A particle in a wavy disc with the harmonics 1 and 5

A hard wall follows (0.8ρ cos t, ρ sin t), with ρ = 1 + 0.2 cos t + 0.1 cos 5t. Bound the lowest eigenvalue λ of the continuum −∇² inside.

Bounds, including those on the sums u and v, are rounded outwards (lower ones down, upper ones up). Percentages come from the printed bounds.

The area is 0.82π, so Faber–Krahn gives λ ≥ 7.052. In polar coordinates, these two sums solve −∇²ψ = k²ψ exactly, for k = 2.68 and 2.85:

u = J₀(2.68r) + 0.52 J₁(2.68r) cos θ − 0.33 J₂(2.68r) cos 2θ + 0.25 J₃(2.68r) cos 3θ − 0.98 J₄(2.68r) cos 4θ + 9.2 J₅(2.68r) cos 5θ − 14 J₆(2.68r) cos 6θ
v = J₀(2.85r) + 0.59 J₁(2.85r) cos θ − 0.26 J₂(2.85r) cos 2θ + 0.41 J₃(2.85r) cos 3θ − 1.1 J₄(2.85r) cos 4θ + 6.4 J₅(2.85r) cos 5θ − 8 J₆(2.85r) cos 6θ

Along the part of the wall that symmetry doesn't repeat, with each term rounded to four decimals and left out if that gives zero:

t | r, θ | u on the wall | v on the wall
0° | 1.040, 0.0° | −0.1798 + 0.2152 − 0.1573 + 0.0676 − 0.1030 + 0.2893 − 0.1074 = 0.0246 | −0.2476 + 0.2079 − 0.1262 + 0.1241 − 0.1400 + 0.2617 − 0.0855 = −0.0056
15° | 0.993, 18.5° | −0.1257 + 0.2233 − 0.1227 + 0.0349 − 0.0244 − 0.0107 + 0.0301 = 0.0048 | −0.1977 + 0.2233 − 0.0996 + 0.0646 − 0.0334 − 0.0097 + 0.0241 = −0.0284
30° | 0.928, 35.8° | −0.0424 + 0.2108 − 0.0462 − 0.0161 + 0.0570 − 0.1756 + 0.0472 = 0.0347 | −0.1181 + 0.2190 − 0.0380 − 0.0300 + 0.0784 − 0.1604 + 0.0379 = −0.0112
45° | 0.970, 51.3° | −0.0961 + 0.1531 + 0.0332 − 0.0528 + 0.0743 − 0.0490 − 0.0451 = 0.0176 | −0.1698 + 0.1554 + 0.0271 − 0.0980 + 0.1017 − 0.0446 − 0.0361 = −0.0643
60° | 1.097, 65.2° | −0.2391 + 0.0787 + 0.1037 − 0.0718 + 0.0194 + 0.3015 − 0.1224 = 0.0700 | −0.2999 + 0.0719 + 0.0819 − 0.1307 + 0.0262 + 0.2714 − 0.0970 = −0.0762
75° | 1.134, 77.9° | −0.2734 + 0.0353 + 0.1464 − 0.0468 − 0.0894 + 0.3643 + 0.0512 = 0.1876 | −0.3286 + 0.0307 + 0.1143 − 0.0846 − 0.1201 + 0.3267 + 0.0405 = −0.0211
90° | 1.000, 90.0° | −0.1336 + 0.1543 − 0.0909 + 0.0867 = 0.0165 | −0.2051 + 0.1250 − 0.1240 + 0.0692 = −0.1349
105° | 0.841, 102.1° | 0.0802 − 0.0597 + 0.1221 + 0.0254 − 0.0338 − 0.0980 + 0.0099 = 0.0461 | 0.0037 − 0.0644 + 0.1021 + 0.0480 − 0.0468 − 0.0901 + 0.0080 = −0.0395
120° | 0.811, 114.8° | 0.1254 − 0.1220 + 0.0834 + 0.0380 + 0.0071 − 0.0789 − 0.0231 = 0.0299 | 0.0497 − 0.1331 + 0.0701 + 0.0718 + 0.0099 − 0.0727 − 0.0186 = −0.0229
135° | 0.842, 128.7° | 0.0799 − 0.1779 + 0.0294 + 0.0387 + 0.0460 + 0.0259 − 0.0205 = 0.0215 | 0.0034 − 0.1919 + 0.0246 + 0.0729 + 0.0638 + 0.0238 − 0.0165 = −0.0199
150° | 0.780, 144.2° | 0.1714 − 0.2400 − 0.0388 + 0.0108 + 0.0313 + 0.0797 + 0.0178 = 0.0322 | 0.0970 − 0.2643 − 0.0327 + 0.0205 + 0.0436 + 0.0736 + 0.0144 = −0.0479
165° | 0.636, 161.5° | 0.3948 − 0.2850 − 0.0746 − 0.0121 − 0.0051 + 0.0014 + 0.0024 = 0.0218 | 0.3320 − 0.3254 − 0.0642 − 0.0234 − 0.0072 + 0.0013 + 0.0020 = −0.0849
180° | 0.560, 180.0° | 0.5114 − 0.2902 − 0.0767 − 0.0153 − 0.0116 − 0.0166 − 0.0032 = 0.0978 | 0.4577 − 0.3360 − 0.0666 − 0.0295 − 0.0163 − 0.0155 − 0.0026 = −0.0088

A fine grid with a bound on the second derivative proves u ≥ 0.0023 and v ≤ −0.0054 on the whole wall. As v(0) = 1, a nodal domain of v lies inside, so λ ≤ 2.85² = 8.1225. If u were negative somewhere inside, that nodal domain would have the level 2.68², and so by Faber–Krahn an area of at least 0.8051π. For r ≤ 0.15, |Jₘ(x)| ≤ (x/2)ᵐ/m! gives u ≥ J₀(0.402) − 0.112 > 0. The remaining area 0.7975π is too small. So u is positive, and by Barta λ ≥ 2.68² = 7.1824. Linear programs for the coefficients, which must leave a margin for the gaps in the grid, give:

highest order | lower | upper | gap/upper | time
0 | 4.43 | none found | – | 0.1 s
1 | 5.05 | 9.50 | 47% | 0.3 s
2 | 6.04 | 8.91 | 32% | 0.3 s
4 | 6.19 | 8.60 | 28% | 0.4 s
7 | 7.24 | 7.98 | 9.3% | 0.6 s
11 | 7.40 | 7.80 | 5.1% | 1.1 s
17 | 7.49 | 7.71 | 2.9% | 1.2 s

The best lower bound, 7.49, beats Faber–Krahn by 6.2%.